Stacking of close-packed layers, with J₁, J₂, J₃, J₄, J₅ and K

An infinite stack of close-packed layers has each layer in position A, B or C, unlike the one below. Let σᵢ = +1 if the step to layer i is A→B, B→C or C→A, and −1 otherwise. The energy is the sum over i of w = −J₁σᵢ₋₁σᵢ − J₂σᵢ₋₂σᵢ − J₃σᵢ₋₃σᵢ − J₄σᵢ₋₄σᵢ − J₅σᵢ₋₅σᵢ − Kσᵢ₋₅σᵢ₋₄σᵢ₋₁σᵢ. Bound the least energy per layer, E₀, over all sequences, for (J₁, J₂, J₃, J₄, J₅, K) = (−2, −1, −1, −1, 2, −1), (−2, −2, 5, −5, −2, −2) and (3, −1, 1, −1, −1, −2).

Call a layer h if its two neighbours have the same position, and c otherwise. Then σ changes sign exactly at the h layers, so the letters fix every term. A sequence is a walk v → v′ on 16 states, the last four symbols, and w(x) is the cost of appending x. For any function u, u(v′) − u(v) telescopes, so E₀ ≥ min [w + u(v′) − u(v)] over all steps. Any cycle's mean cost is an upper bound, and the best u reaches the minimum mean cycle.

For (−2, −1, −1, −1, 2, −1), no step is cheaper than appending h to chcc, so E₀ ≥ −2 − 1 − 1 + 1 − 2 − 1 = −6. Howard's policy iteration chooses one step p from each state, at first the cheapest. It keeps the best cycle, reroutes the states that miss it, and solves u(v) = w − (cycle mean) + u(v′) along p. The next round takes the steps of least w + u(v′). The table gives each round's p, after rerouting, and its u.

v | w(c) | w(h) | p₁ | u₁
cccc | 4 | −4 | h | 4
ccch | 2 | −2 | h | 24/5
cchc | 4 | −4 | h | 0
cchh | 2 | −2 | h | 18/5
chcc | 6 | −6 | h | −18/5
chch | 0 | 0 | c | 4/5
chhc | 2 | −2 | h | 4
chhh | 4 | −4 | h | 12/5
hccc | 6 | −6 | h | 2
hcch | −4 | 4 | c | −4/5
hchc | −2 | 2 | c | −12/5
hchh | 4 | −4 | h | 8/5
hhcc | 0 | 0 | h | 12/5
hhch | 2 | −2 | c | 14/5
hhhc | 4 | −4 | h | 2
hhhh | −2 | 2 | c | 16/5

Round 1: repeating (hcchc) = 15R gives E₀ ≤ −16/5. Take u = u₁. Then no excess Δ = w + u(v′) − u(v) + 16/5 is negative:

v | u | Δ(c) | Δ(h)
cccc | 4 | 36/5 | 0
ccch | 24/5 | 2/5 | 0
cchc | 0 | 18/5 | 0
cchh | 18/5 | 28/5 | 0
chcc | −18/5 | 74/5 | 0
chch | 4/5 | 0 | 4
chhc | 4 | 18/5 | 0
chhh | 12/5 | 34/5 | 0
hccc | 2 | 56/5 | 0
hcch | −4/5 | 0 | 58/5
hchc | −12/5 | 0 | 42/5
hchh | 8/5 | 48/5 | 0
hhcc | 12/5 | 14/5 | 0
hhch | 14/5 | 0 | 0
hhhc | 2 | 38/5 | 0
hhhh | 16/5 | 0 | 26/5

Δ vanishes along chch → hchc → chcc → hcch → cchc → chch, which repeats (cchch), the polytype 15R with layers ABCACBCABACABCB, so E₀ = (3J₂ + 3J₃ + 3K − J₁ − J₄ − 5J₅)/5 = −16/5. The only other such cycle, (chhhh) = 15R, shares no state with it, so there is no residual entropy. Now vary K alone. As E₀ is concave, certificates at the crossings and limits (not shown) prove the whole table.

a ground state | E₀ | range
(cchchhch) = 8H | (2K − 1)/2 | K ≤ −21/4
(cchch) = 15R | (3K − 13)/5 | −21/4 ≤ K ≤ −1
(chhhh) = 15R | (−17 − K)/5 | −1 ≤ K ≤ 9/8
(chhh) = 8H | (−5 − 2K)/2 | K ≥ 9/8

For (−2, −2, 5, −5, −2, −2), no step is cheaper than appending h to chhc, so E₀ ≥ −2 − 2 − 5 − 5 − 2 − 2 = −18.

v | w(c) | w(h) | p₁ | u₁ | p₂ | u₂
cccc | 8 | −8 | h | 50/3 | h | 50/3
ccch | 0 | 0 | c | 46/3 | c | 46/3
cchc | 4 | −4 | h | 6 | h | 6
cchh | 4 | −4 | h | 38/3 | h | 38/3
chcc | −6 | 6 | c | 88/3 | c | 28
chch | 14 | −14 | h | 2/3 | h | 2/3
chhc | 18 | −18 | h | 0 | h | 0
chhh | −10 | 10 | c | 22/3 | c | 22/3
hccc | 0 | 0 | c | 26 | h | 74/3
hcch | 0 | 0 | c | 46/3 | c | 46/3
hchc | 4 | −4 | h | 6 | h | 6
hchh | −4 | 4 | c | 16/3 | c | 16/3
hhcc | −6 | 6 | c | 88/3 | c | 28
hhch | 6 | −6 | h | 26/3 | h | 26/3
hhhc | 10 | −10 | h | 8 | h | 8
hhhh | −10 | 10 | c | 22/3 | c | 22/3

Gaps are relative to the full range of the energy per layer, from the minimum to the maximum mean cycle, 58/3.
Round 1: repeating (hhc) = 9R gives E₀ ≤ −28/3. The worst step, hccc → ccch, gives E₀ ≥ 46/3 − 26 = −32/3, a gap of 6.9%.
Round 2: repeating (hhc) = 9R gives E₀ ≤ −28/3. Take u = u₂. Then no excess Δ = w + u(v′) − u(v) + 28/3 is negative:

v | u | Δ(c) | Δ(h)
cccc | 50/3 | 52/3 | 0
ccch | 46/3 | 0 | 20/3
cchc | 6 | 106/3 | 0
cchh | 38/3 | 2/3 | 0
chcc | 28 | 0 | 8/3
chch | 2/3 | 86/3 | 0
chhc | 0 | 166/3 | 0
chhh | 22/3 | 0 | 58/3
hccc | 74/3 | 4/3 | 0
hcch | 46/3 | 0 | 20/3
hchc | 6 | 106/3 | 0
hchh | 16/3 | 0 | 46/3
hhcc | 28 | 0 | 8/3
hhch | 26/3 | 38/3 | 0
hhhc | 8 | 118/3 | 0
hhhh | 22/3 | 0 | 58/3

Δ vanishes along hchh → chhc → hhch → hchh, which repeats (chh), the polytype 9R with layers ABCBCACAB, so E₀ = (J₁ + J₂ − 3J₃ + J₄ + J₅ + K)/3 = −28/3. No other cycle ties. A cheapest fault, …(chh) chchh (chh)…, pays 38/3 on hhch → hchc. Now vary J₂ alone.

a ground state | E₀ | range
(ch) = 4H | 7 + J₂ | J₂ ≤ −63/2
(chchh) = 10H | (3J₂ − 28)/5 | −63/2 ≤ J₂ ≤ −23/2
(chh) = 9R | (J₂ − 26)/3 | −23/2 ≤ J₂ ≤ 55/8
(cccchhh) = 14H | (−24 − 3J₂)/7 | 55/8 ≤ J₂ ≤ 33/2
(c) = 3C | 6 − J₂ | J₂ ≥ 33/2

For (3, −1, 1, −1, −1, −2), no step is cheaper than appending c to hchh, so E₀ ≥ −3 − 1 − 1 + 1 − 1 − 2 = −7.

v | w(c) | w(h) | p₁ | u₁ | p₂ | u₂
cccc | 1 | −1 | h | 0 | h | 0
ccch | −3 | 3 | c | −8/5 | c | −2
cchc | −1 | 1 | c | −6/5 | h | −2
cchh | −1 | 1 | c | −22/5 | c | −2
chcc | −3 | 3 | c | −14/5 | c | −2
chch | 1 | −1 | h | −44/5 | h | −6
chhc | 3 | −3 | h | −6 | h | −4
chhh | −5 | 5 | c | −38/5 | c | −6
hccc | −5 | 5 | c | −12/5 | c | −2
hcch | −5 | 5 | c | −18/5 | c | −4
hchc | −3 | 3 | c | −16/5 | c | −2
hchh | −7 | 7 | c | −52/5 | c | −8
hhcc | −5 | 5 | c | −24/5 | c | −4
hhch | −5 | 5 | c | −28/5 | c | −4
hhhc | −3 | 3 | c | −26/5 | c | −4
hhhh | −7 | 7 | c | −48/5 | c | −8

Gaps are relative to the full range, 10.
Round 1: repeating (hcccc) = 10H gives E₀ ≤ −13/5. The worst step, cchc → chch, gives E₀ ≥ 1 − 44/5 + 6/5 = −33/5, a gap of 40%.
Round 2: repeating (hchhchcccc) = 30R gives E₀ ≤ −3. Take u = u₂. Then no excess Δ = w + u(v′) − u(v) + 3 is negative:

v | u | Δ(c) | Δ(h)
cccc | 0 | 4 | 0
ccch | −2 | 0 | 6
cchc | −2 | 2 | 0
cchh | −2 | 0 | 0
chcc | −2 | 0 | 4
chch | −6 | 8 | 0
chhc | −4 | 6 | 0
chhh | −6 | 0 | 6
hccc | −2 | 0 | 8
hcch | −4 | 0 | 10
hchc | −2 | 0 | 2
hchh | −8 | 0 | 12
hhcc | −4 | 0 | 8
hhch | −4 | 0 | 4
hhhc | −4 | 0 | 6
hhhh | −8 | 0 | 10

Δ vanishes along hhch → hchc → chcc → hccc → cccc → ccch → cchc → chch → hchh → chhc → hhch, which repeats (cccchchhch), the polytype 30R with layers ABCABCBABACABCABACACBCABCACBCB, so E₀ = (J₂ + J₄ + 3J₅ + 3K − J₁ − J₃)/5 = −3. No other cycle ties. A cheapest fault, …(cccchchhch) chhch (cccchchhch)…, pays 2 on hchc → chch. Now vary J₄ alone.

a ground state | E₀ | range
(ccch) = 8H | (1 + 2J₄)/2 | J₄ ≤ −25/4
(cccch) = 10H | (3J₄ − 10)/5 | −25/4 ≤ J₄ ≤ −2
(cccchchhch) = 30R | (J₄ − 14)/5 | −2 ≤ J₄ ≤ 0
(chchh) = 10H | (−14 − J₄)/5 | 0 ≤ J₄ ≤ 7/2
(c) = 3C | −J₄ | J₄ ≥ 7/2